Second-order bounds on the dipole moment μ_z of BeF

BeF has a bond of 1.37 Å, with z pointing from Be to F. Ĥ is the Coulomb Hamiltonian of 9 electrons (4 more are frozen) in 8 orbitals: 3σ² 4σ² 1π⁴ 5σ¹ of Hartree–Fock (ROHF) in cc-pVTZ, and the 3 virtual combinations closest to the ANO-RCC-MB space. Its rounded integrals define a finite-basis problem, not the continuum one. Energies are in Eh, with totals counted from E(ROHF) = −114.159 Eh. The spin-averaged Fock levels are 3σ −1.552 (87% on F), 4σ −0.688 (97% on F), 1π −0.629 (95% on F), 5σ −0.136 (100% on Be), 2π 0.158 (95% on Be) and 6σ 0.413 (84% on Be). Percentages are uncertified weights of orbitals on atoms and, below, of vectors in excitations i → a of the ROHF determinant (only the largest are listed).

ψ is the lowest of 616 ²A₁ states (in C₂v), and A is the dipole moment μ_z, Σqz over all charges q, about the centre of nuclear charge (in D). Operators are projected on these states. Enclose ⟨A⟩ in ψ with a width quadratic in the error of the trial states φ: configuration interaction truncated by excitation rank. A sharp floor under the second level may be used. Bounds are rounded outwards. Widths are taken from the printed bounds; other table entries, intermediate steps and diagnostics use unrounded values.

As exceptions, shares of the width and ratios quoted in the text come from the printed numbers. The bound s on the sine of φ's angle to ψ is rounded up.

The one-electron matrix of A has the rounded eigenvalues −3.58, −1.93 (×2), −0.81, 1.46, 4.73 (×2), 8.66, and the frozen electrons add 5.06. Filling the unrounded ones from either end with 5 up spins and 4 down spins gives A₋ = −10 ≤ A ≤ A₊ = 43.5. The second ²A₁ level (68% 4σ → 5σ), rounded down, is β = 0.351. A verified Cholesky factorization of Ĥ − β plus a rank-one term proves that only ψ lies below it (this step needs the whole matrix, and is not timed below). Let E and a be the means in φ, r = (Ĥ − E)φ, σ = ‖r‖ and f = (A − a)φ. By Temple and Eckart, the sine of φ's angle to ψ is at most s = σ/√(σ² + (β − E)²).

For x ⊥ φ, subtracting [Ĥ, |x⟩⟨φ| − |φ⟩⟨x|] from A leaves ⟨A⟩ unchanged since ψ is an eigenstate (the hypervirial theorem). In φ, the mean becomes a′ = a − 2⟨r, x⟩ and the spread ρ = ‖f − Kx‖, where K is Ĥ − E projected off φ. Splitting ψ along and across φ then puts ⟨A⟩ between a′ ∓ 2sρ + s²(A∓ − a′ ∓ 2σ‖x‖), and solving Kx ≈ f removes the term linear in s.

CISDTQ has E = −0.0209 and σ = 0.006178, so s = 0.006178/√(0.006178² + 0.3719²) ≈ 0.0167. It has a = −0.9750, ‖f‖ = 3.631 and ⟨r, f⟩ = 2.01×10⁻⁵. On f, K has mean 0.58429 and root mean square 0.61395, so the best multiple is x = (0.58429/0.61395²) f = 1.55 f, with ρ = 3.631×√(1 − (0.58429/0.61395)²) ≈ 1.1. With x minimizing ρ among m vectors f, Kf, …:
m | ms | ρ | ‖x‖ | a′ | 2sρ | lower | upper
0 | – | 3.63 | 0 | −0.9750 | 0.121 | −1.10 | −0.84
1 | 7 | 1.12 | 5.63 | −0.9751 | 0.0370 | −1.015 | −0.925
2 | 15 | 0.767 | 6.07 | −0.9743 | 0.0255 | −1.003 | −0.936
4 | 23 | 0.372 | 6.47 | −0.9750 | 0.0124 | −0.990 | −0.950
8 | 32 | 0.0853 | 6.67 | −0.9748 | 0.00283 | −0.981 | −0.959
16 | 44 | 0.00360 | 6.69 | −0.9748 | 0.000120 | −0.978 | −0.962
32 | 62 | 9.47×10⁻⁶ | 6.69 | −0.9748 | 3.15×10⁻⁷ | −0.978 | −0.962

At m = 16 the bounds are −0.9748 − 0.000120 − 0.000276×(9.03 + 0.083) and −0.9748 + 0.000120 + 0.000276×(44.47 + 0.083). The two terms in ρ are then 1.5% of the width, against 93% at m = 0. The last x is 50% 5σ → 6σ, 34% 1π → 2π and 8.0% 4σ → 6σ, and its largest contributions to a′ − a are 6.0×10⁻⁵ (3σ 4σ 1π³ → 2π³ 6σ²), 4.9×10⁻⁵ (4σ² 1π³ → 2π³ 6σ²) and 2.9×10⁻⁵ (3σ² 1π³ → 2π³ 6σ²).

Diagonalization gives −0.97482, from which these errors are counted. Each row uses the first m within 15% of its best width, and the last column divides its width by 0.311, the distance from ROHF's −1.286 to the uncertified true −0.975 (A₋ or A₊ marks a bound no better than that):
φ | dimension | σ | s | error of a | of the last a′ | width at m = 0 | m used | lower | upper | relative width
ROHF | 1 | 0.188 | 0.472 | −0.31 | −0.058 | 20 | 2 | −5 | 11 | 51
CIS | 12 | 0.188 | 0.472 | −0.30 | −0.055 | 20 | 2 | −5 | 11 | 51
CISD | 79 | 0.0680 | 0.181 | 0.023 | −0.0062 | 4.5 | 8 | −1.4 | 0.6 | 6.4
CISDT | 258 | 0.00987 | 0.0266 | −0.0012 | −6.8×10⁻⁵ | 0.43 | 16 | −0.982 | −0.943 | 0.13
CISDTQ | 478 | 0.00618 | 0.0167 | −0.00023 | −2.1×10⁻⁵ | 0.26 | 16 | −0.978 | −0.962 | 0.051
CISDTQ5 | 588 | 0.00115 | 0.00309 | −1.5×10⁻⁶ | −5.0×10⁻⁷ | 0.046 | 16 | −0.97492 | −0.97437 | 0.0018

From CIS to CISDTQ5, s falls 150-fold, the plain width 430-fold and the corrected one 29000-fold. The ROHF value, −1.285908, is first excluded by CISDT, and CISDTQ5 proves that correlation in this space raises ⟨A⟩ by 0.31098 to 0.31154 D. ⟨A⟩ is negative, as CISDT is the first to prove, so that the F end is the negative one. Of the uncertified shift, 0.311, changes of occupation (chiefly 3σ −0.003, 4σ −0.005, 1π −0.023, 2π +0.023 and 6σ +0.009) supply 0.162. The other 0.149 is off-diagonal, A_pq times the density matrix, with its largest terms from 1π–2π (4×1.12×0.0445 ≈ 0.20) and 5σ–6σ (2×2.32×(−0.0135) ≈ −0.063).

Changing Be–F from 1.37 Å, with new orbitals, CISDTQ5 gives:
Be–F | ROHF | range | s | m | ρ | a′ | lower | upper
1.20 Å | −0.53 | [−9.4, 38.9] | 0.0026 | 16 | 0.0024 | −0.27209 | −0.27217 | −0.27183
1.60 Å | −2.39 | [−11, 49.6] | 0.0033 | 16 | 0.0065 | −1.97927 | −1.97941 | −1.97869
1.80 Å | −3.41 | [−12, 54.9] | 0.0028 | 32 | 9.1×10⁻⁵ | −2.85489 | −2.85496 | −2.85446
2.20 Å | −5.57 | [−13.9, 65.6] | 0.0013 | 32 | 0.0011 | −4.42326 | −4.42328 | −4.42314

So ⟨A⟩ falls at each step from 1.20 Å to 2.20 Å.